Bazley's bounds for a two-electron quantum dot, with truncated Coulomb repulsion

Two electrons in ℝ² have H = ½(p₁² + p₂² + r₁² + r₂²) + V in oscillator units, with V = 10/(0.5 + r) at distance r. E is the lowest level with relative angular momentum 5 (a triplet) and an unexcited centre of mass.

Bounds are rounded outwards (lower ones down, upper ones up). Gaps come from the printed numbers.

Write the state as f(r) times the free r⁵ exp(−r²/4). On f, H = 7 + K + V, and means ⟨…⟩ have the weight r¹¹ exp(−r²/2). Here Krᵏ = k rᵏ − k(k + 10) rᵏ⁻², so Kr² = −24 + 2r² and Kr⁴ = −56r² + 4r⁴. ⟨Krᵏ⟩ = 0 and ⟨r⟩ = μ = (693/256)√(π/2) ≈ 3.392761 give ⟨r²⟩ = 12, ⟨r³⟩ = 13μ, ⟨r⁴⟩ = 168, ⟨r⁵⟩ = 195μ, ⟨r⁶⟩ = 2688, ⟨r⁷⟩ = 3315μ, ⟨r⁸⟩ = 48384 and ⟨r⁹⟩ = 62985μ.

K has eigenfunctions f₀ = 1, f₁ = 1 − (1/12)r² and f₂ = 1 − (1/6)r² + (1/168)r⁴, at 0, 2 and 4, and ⟨f₁²⟩ = ⟨1 − (1/6)r² + (1/144)r⁴⟩ = 1 − 2 + 7/6 = 1/6 and ⟨f₂²⟩ = ⟨1 − (1/3)r² + (5/126)r⁴ − (1/504)r⁶ + (1/28224)r⁸⟩ = 1 − 4 + 20/3 − 16/3 + 12/7 = 1/21. If P projects on the first n, Schwarz's inequality gives Bazley's V ≥ P(PV⁻¹P)⁻¹P. K plus this smaller operator is an n × n matrix with all other levels untouched, so its levels are lower bounds. V⁻¹ = (0.5 + r)/10 needs
⟨f₀|0.5 + r|f₀⟩ = ⟨1/2 + r⟩ = 1/2 + μ
⟨f₀|0.5 + r|f₁⟩ = ⟨1/2 + r − (1/24)r² − (1/12)r³⟩ = 1/2 + μ − 1/2 − (13/12)μ = −(1/12)μ
⟨f₁|0.5 + r|f₁⟩ = ⟨1/2 + r − (1/12)r² − (1/6)r³ + (1/288)r⁴ + (1/144)r⁵⟩ = 1/12 + (3/16)μ
⟨f₀|0.5 + r|f₂⟩ = ⟨1/2 + r − (1/12)r² − (1/6)r³ + (1/336)r⁴ + (1/168)r⁵⟩ = −(1/168)μ
⟨f₁|0.5 + r|f₂⟩ = ⟨1/2 + r − (1/8)r² − (1/4)r³ + (5/504)r⁴ + (5/252)r⁵ − (1/4032)r⁶ − (1/2016)r⁷⟩ = −(17/672)μ
⟨f₂|0.5 + r|f₂⟩ = ⟨1/2 + r − (1/6)r² − (1/3)r³ + (5/252)r⁴ + (5/126)r⁵ − (1/1008)r⁶ − (1/504)r⁷ + (1/56448)r⁸ + (1/28224)r⁹⟩ = 1/42 + (185/3136)μ.
Normalized, V⁻¹ ≈ [[0.3893, −0.06925, −0.009255], [−0.06925, 0.4317, −0.09634], [−0.009255, −0.09634, 0.4703]], which is inverted before rounding.
n = 1 gives the level 10/(1/2 + μ) ≈ 2.569, but f₁ stays at 2, so only E − 7 ≥ 2.
For n = 2, inverting and adding K gives [[2.644, 0.424], [0.424, 4.385]], with lowest eigenvalue 3.5145 − √(0.8705² + 0.424²) ≈ 2.546 < 4, so E − 7 ≥ 2.546.
For n = 3, inverting and adding K gives [[2.654, 0.458, 0.146], [0.458, 4.507, 0.523], [0.146, 0.523, 6.236]], with lowest eigenvalue 2.547 < 6, so E − 7 ≥ 2.546.

Rayleigh–Ritz in the same functions gives upper bounds. Here are the bounds on E − 7, with gaps relative to V's shift of this level, about 2.55.
n | lower | upper | gap
1 | 2.000 | 2.657 | 26%
2 | 2.54643 | 2.54692 | 0.019%
4 | 2.546592 | 2.546642 | 0.0020%
8 | 2.5466231 | 2.5466254 | 9.0×10⁻⁵%
16 | 2.546624869 | 2.546624933 | 2.5×10⁻⁶%
32 | 2.5466249239 | 2.5466249252 | 5.1×10⁻⁸%
Altogether 9.5466249239 ≤ E ≤ 9.5466249252.